Zero-point energy of ⁷⁹Br₂⁺ from local energies

The ²Π state of ⁷⁹Br₂⁺, not rotating and with electron spin ignored, is modelled in cm⁻¹ on the whole line by

H = −1.094 d²/dx² + V, V = 30070y² − 300y³ + 400y⁴, y = 1 − e⁻ˣ < 1.

Here x = 1.6(r − 2.218) for a bond length r in Å, and the reduced mass 39.459 u gives the kinetic coefficient K = 1.094. V was fitted to CCSD(T)/def2-TZVPP energies from 2.04 to 2.49 Å (rms error 0.4 cm⁻¹ about its unrounded minimum) and made to keep a single well outside that range; the rounded numbers define H.

Enclose the lowest eigenvalue E₀, and test the spectroscopic formulas for ⁷⁹Br₂⁺ against it. All claims are about this model, not about experiment.

Bounds, including any figure marked "at least", are rounded outwards (lower ones down, upper ones up). Slacks and percentages come from the printed numbers.

Expanding, V = 30070(x² − 1.01x³ + 0.6116x⁴ + …). Perturbation theory then gives levels Y₀₀ + ωₑ(v + ½) − ωₑxₑ(v + ½)², with ωₑ = 2√(1.094·30070) = 362.7482874, ωₑxₑ = 1.0887469 and Dunham's constant Y₀₀ = 0.0067978.

A Morse curve D(y − η)² has levels (2v + 1)√(KD)(1 − η) − K(v + ½)². With D = 30015 and η = 8×10⁻⁶, V minus that curve is about −1.921×10⁻⁶ + 0.4802y + 55y² − 300y³ + 400y⁴, which is at least −0.002 (lowest at y = −0.004). So

E₀ ≥ √(1.094·30015)·0.999992 − 1.094/4 − 0.002 ≥ 180.93.

For A = d/dx + W(y), H = K A†A + U with U = V − KW² + K(1 − y)dW/dy, so E₀ ≥ min U. A linear W repeats the Morse comparison. A term wy² in W would cancel the −300y³ at w ≈ −0.827, and keeps U bounded below for |w| < √(400/1.094) = 19.1. Take

W = −0.50499 + 165.799y − 0.828y²,
U ≈ 181.10512 − 0.001451y − 2.407y² + 0.3721y³ + 399.2y⁴.

U has minima 181.10151 at y = −0.055 and 181.10147 at y = 0.055, so E₀ ≥ 181.1014. That removes 96% of the Morse bound's slack. It is still 0.0073 under the best upper bound below, 181.1087303. In an uncertified grid solution the discarded K⟨A†A⟩ accounts for under 10⁻⁵ cm⁻¹, and the rest is the mean of U above the bound.

From above, take φ = exp(−165.29x − 165.8e⁻ˣ). Integrating by parts, 331.6⟨yⁿ⁺¹⟩ = (1.02 − n)⟨yⁿ⟩ + n⟨yⁿ⁻¹⟩, so ⟨y⟩ = 0.003076, ⟨y²⟩ = 0.00301586707, ⟨y³⟩ = 9.6394×10⁻⁶ and ⟨y⁴⟩ = 2.72271×10⁻⁵. The kinetic energy is 1.094·165.29/2, and

E₀ ≤ ⟨H⟩ ≈ 90.4136300 + 90.6871227 − 0.0028918 + 0.0108909, at most 181.108752.

The local energy Hφ/φ ≈ 181.101 + 3.628y − 3.666y² − 300y³ + 400y⁴ has variance σ² = 0.019153. Also V ≥ 30000y², which puts E₁ above 541. Temple's inequality, E₀ ≥ ⟨H⟩ − σ²/(E₁ − ⟨H⟩), then lowers ⟨H⟩ by 0.019153/(541 − 181.108752) ≈ 0.0000532, to E₀ ≥ 181.108698.

Now multiply φ by a polynomial F(y). Any positive ψ gives Barta's bound E₀ ≥ min Hψ/ψ, which is the factorization with W = −ψ′/ψ; a linear program chooses F for it. Temple's bound uses the F of lowest energy (Ritz's). Each slack is the distance below 181.1087303, relative to the anharmonic shift |E₀ − ωₑ/2| = 0.265.

degree ≤ | Barta | slack | Temple | slack | Ritz (upper) | time
0 | 168.63 | 4710% | 181.108698 | 0.012% | 181.108752 | 300 ms
2 | 180.79 | 120% | 181.108701 | 0.011% | 181.108744 | 400 ms
4 | 181.1046 | 1.6% | 181.1087302 | 3.8×10⁻⁵% | 181.1087303 | 500 ms
6 | 181.1087205 | 0.0037% | 181.1087302 | 3.8×10⁻⁵% | 181.1087303 | 800 ms
8 | 181.1087298 | 0.00019% | 181.1087302 | 3.8×10⁻⁵% | 181.1087303 | 1.2 s

Barta's certificate for degree ≤ 4 is F = 1 − 0.005y − 0.0026y² + 0.2753y³ + 0.086y⁴. Its local energy dips to 1625 at y = −2.139, 181.10462 at y = −0.055 and 181.10462 at y = 0.052, while φ has an rms width of 0.055 in y. Sturm's theorem shows that neither F nor (H − 181.1046)(Fφ)/φ has a root with y ≤ 1.

Barta's bound passes Temple's for φ alone at degree 6. For ⁷⁹Br₂⁺ the best enclosure is 181.1087302 ≤ E₀ ≤ 181.1087303 cm⁻¹. Hence ωₑ/2 = 181.374 is too high by at least 0.26, ωₑ/2 − ωₑxₑ/4 = 181.10196 is too low by at least 0.0067 and ωₑ/2 − ωₑxₑ/4 + Y₀₀ = 181.1087548 is too high by at least 2.4×10⁻⁵.

Gaps and ratios use the printed bounds unless stated. Intermediate decimals and uncertified values are each rounded from full precision, but the tested formulas use the printed constants. The final lower bound is the table's at degree 4, and the worked certificates are lower rungs.